A Schur complement for the Bose–Hubbard model on a bow tie

The bonds ⟨ij⟩ are 1–2, 1–3, 2–3, 3–4, 3–5, 4–5. N bosons have H = −Σ t(bᵢ†bⱼ + bⱼ†bᵢ) + Σ U nᵢ(nᵢ − 1)/2. Enclose the lowest eigenvalue E₀ for
  (a) N = 3; t = 1; U = 12
  (b) N = 3; t = 1; U = 6
  (c) N = 3; t = 1; U = 8

Bounds, including intermediate ones, are rounded outwards (lower ones down, upper ones up). Percentages come from the rounded numbers as printed.

(a) Use the symmetric wavefunction ψ of the N positions, labelled by the sites' occupations. A hop from a site with n bosons then carries a factor n. No off-diagonal element is positive, so by Perron–Frobenius some ground state is nonnegative and has every symmetry. Up to the site permutations (1 4 2 5) and (1 2), the amplitudes (with their weights) are ψ₁ on 30000 (4), ψ₂ on 21000 (12), ψ₃ on 20100 (12), ψ₄ on 20010 (24), ψ₅ on 11100 (12), ψ₆ on 11010 (24), ψ₇ on 10200 (12), ψ₈ on 10110 (24), ψ₉ on 00300 (1). The weight w counts the configurations that share an amplitude, times N!/Π nᵢ!. H is symmetric for the squared norm Σ wψ², and ⟨H⟩ = Σ wψ(Hψ)/Σ wψ². On the amplitudes, H acts as
  (Hψ)₁ = 36ψ₁ − 3ψ₂ − 3ψ₃
  (Hψ)₂ = −ψ₁ + 10ψ₂ − ψ₃ − 2ψ₅
  (Hψ)₃ = −ψ₁ − ψ₂ + 12ψ₃ − 2ψ₄ − 2ψ₅ − 2ψ₇
  (Hψ)₄ = −ψ₃ + 11ψ₄ − 2ψ₆ − 2ψ₈
  (Hψ)₅ = −2ψ₂ − 2ψ₃ − 2ψ₆ − 2ψ₇
  (Hψ)₆ = −2ψ₄ − ψ₅ − ψ₆ − 2ψ₈
  (Hψ)₇ = −2ψ₃ − 2ψ₅ + 11ψ₇ − 4ψ₈ − ψ₉
  (Hψ)₈ = −2ψ₄ − 2ψ₆ − 2ψ₇ − 2ψ₈
  (Hψ)₉ = −12ψ₇ + 36ψ₉

Single out ψ₈, which has the lowest diagonal entry. Call its index a, and write Hₐₖ for the coefficient of ψₖ in (Hψ)ₐ. The block Q of the other amplitudes has no positive off-diagonal element. So for any positive vector u, it exceeds the diagonal matrix of the ratios dₖ = (Qu)ₖ/uₖ by a sum of squares. Eliminating those amplitudes then proves H ≥ E, if E is below every dₖ and Σₖ HₐₖHₖₐ/(dₖ − E) ≤ Hₐₐ − E. With u = (1, 4, 6, 8, 21, 27, 12, 4) the ratios are 6, −9/4, −5/2, 7/2, −14/3, −64/27, 37/6, 0, and E = −4.84 passes:
  4/(7/2 + 4.84) + 4/(−64/27 + 4.84) + 8/(37/6 + 4.84) ≤ 2.8262 ≤ −2 + 4.84 = 2.84.

For an upper bound, ψ = (0, 1, 2, 3, 7, 10, 4, 12, 1) has Hψ = (−9, −6, −5, −13, −34, −47, −23, −58, −12) and ⟨H⟩ = (−72 − 120 − 936 − 2856 − 11280 − 1104 − 16704 − 12)/(12 + 48 + 216 + 588 + 2400 + 192 + 3456 + 1) ≤ −4.7857. Second-order perturbation theory, Hₐₐ − Σₖ HₐₖHₖₐ/(Hₖₖ − Hₐₐ), gives −2 − 4/13 − 4 − 8/13 ≈ −6.923, provably too low.

Hence −4.84 ≤ E₀ ≤ −4.7857, a gap of 1.1% of the trial energy's depth below the best unsymmetrized configuration (at 0). Numerically (uncertified) E₀ ≈ −4.7924, so the lower bound has 88% of the slack.

(b) Now
  (Hψ)₁ = 18ψ₁ − 3ψ₂ − 3ψ₃
  (Hψ)₂ = −ψ₁ + 4ψ₂ − ψ₃ − 2ψ₅
  (Hψ)₃ = −ψ₁ − ψ₂ + 6ψ₃ − 2ψ₄ − 2ψ₅ − 2ψ₇
  (Hψ)₄ = −ψ₃ + 5ψ₄ − 2ψ₆ − 2ψ₈
  (Hψ)₅ = −2ψ₂ − 2ψ₃ − 2ψ₆ − 2ψ₇
  (Hψ)₆ = −2ψ₄ − ψ₅ − ψ₆ − 2ψ₈
  (Hψ)₇ = −2ψ₃ − 2ψ₅ + 5ψ₇ − 4ψ₈ − ψ₉
  (Hψ)₈ = −2ψ₄ − 2ψ₆ − 2ψ₇ − 2ψ₈
  (Hψ)₉ = −12ψ₇ + 18ψ₉

Single out ψ₈. With u = (1, 2, 3, 3, 6, 6, 5, 3) the ratios are 3, −4, −13/3, 0, −16/3, −3, 4/5, −2, and E = −5.55 passes:
  4/(0 + 5.55) + 4/(−3 + 5.55) + 8/(4/5 + 5.55) ≤ 3.5492 ≤ −2 + 5.55 = 3.55.

For an upper bound, ψ = (1, 2, 4, 5, 9, 10, 8, 13, 4) has Hψ = (0, −15, −23, −25, −48, −55, −42, −72, −24) and ⟨H⟩ = (−360 − 1104 − 3000 − 5184 − 13200 − 4032 − 22464 − 96)/(4 + 48 + 192 + 600 + 972 + 2400 + 768 + 4056 + 16) = −1545/283 ≤ −5.4593. Second-order perturbation theory gives −2 − 4/7 − 4 − 8/7 ≈ −7.714, provably too low.

Hence −5.55 ≤ E₀ ≤ −5.4593, a gap of 1.7% of the trial energy's depth below the best unsymmetrized configuration (at 0). Numerically E₀ ≈ −5.4639, so the lower bound has 95% of the slack.

(c) Now
  (Hψ)₁ = 24ψ₁ − 3ψ₂ − 3ψ₃
  (Hψ)₂ = −ψ₁ + 6ψ₂ − ψ₃ − 2ψ₅
  (Hψ)₃ = −ψ₁ − ψ₂ + 8ψ₃ − 2ψ₄ − 2ψ₅ − 2ψ₇
  (Hψ)₄ = −ψ₃ + 7ψ₄ − 2ψ₆ − 2ψ₈
  (Hψ)₅ = −2ψ₂ − 2ψ₃ − 2ψ₆ − 2ψ₇
  (Hψ)₆ = −2ψ₄ − ψ₅ − ψ₆ − 2ψ₈
  (Hψ)₇ = −2ψ₃ − 2ψ₅ + 7ψ₇ − 4ψ₈ − ψ₉
  (Hψ)₈ = −2ψ₄ − 2ψ₆ − 2ψ₇ − 2ψ₈
  (Hψ)₉ = −12ψ₇ + 24ψ₉

Single out ψ₈. With u = (2, 5, 8, 10, 21, 25, 16, 7) the ratios are 9/2, −22/5, −37/8, 6/5, −36/7, −66/25, 47/16, −24/7, and E = −5.19 passes:
  4/(6/5 + 5.19) + 4/(−66/25 + 5.19) + 8/(47/16 + 5.19) ≤ 3.1790 ≤ −2 + 5.19 = 3.19.

For an upper bound, ψ = (1, 2, 4, 5, 10, 12, 8, 16, 3) has Hψ = (6, −13, −17, −25, −52, −64, −39, −82, −24) and ⟨H⟩ = (24 − 312 − 816 − 3000 − 6240 − 18432 − 3744 − 31488 − 72)/(4 + 48 + 192 + 600 + 1200 + 3456 + 768 + 6144 + 9) ≤ −5.1590. Second-order perturbation theory gives −2 − 4/9 − 4 − 8/9 ≈ −7.333, provably too low.

Hence −5.19 ≤ E₀ ≤ −5.1590, a gap of 0.60% of the trial energy's depth below the best unsymmetrized configuration (at 0). Numerically E₀ ≈ −5.1647, so the lower bound has 82% of the slack.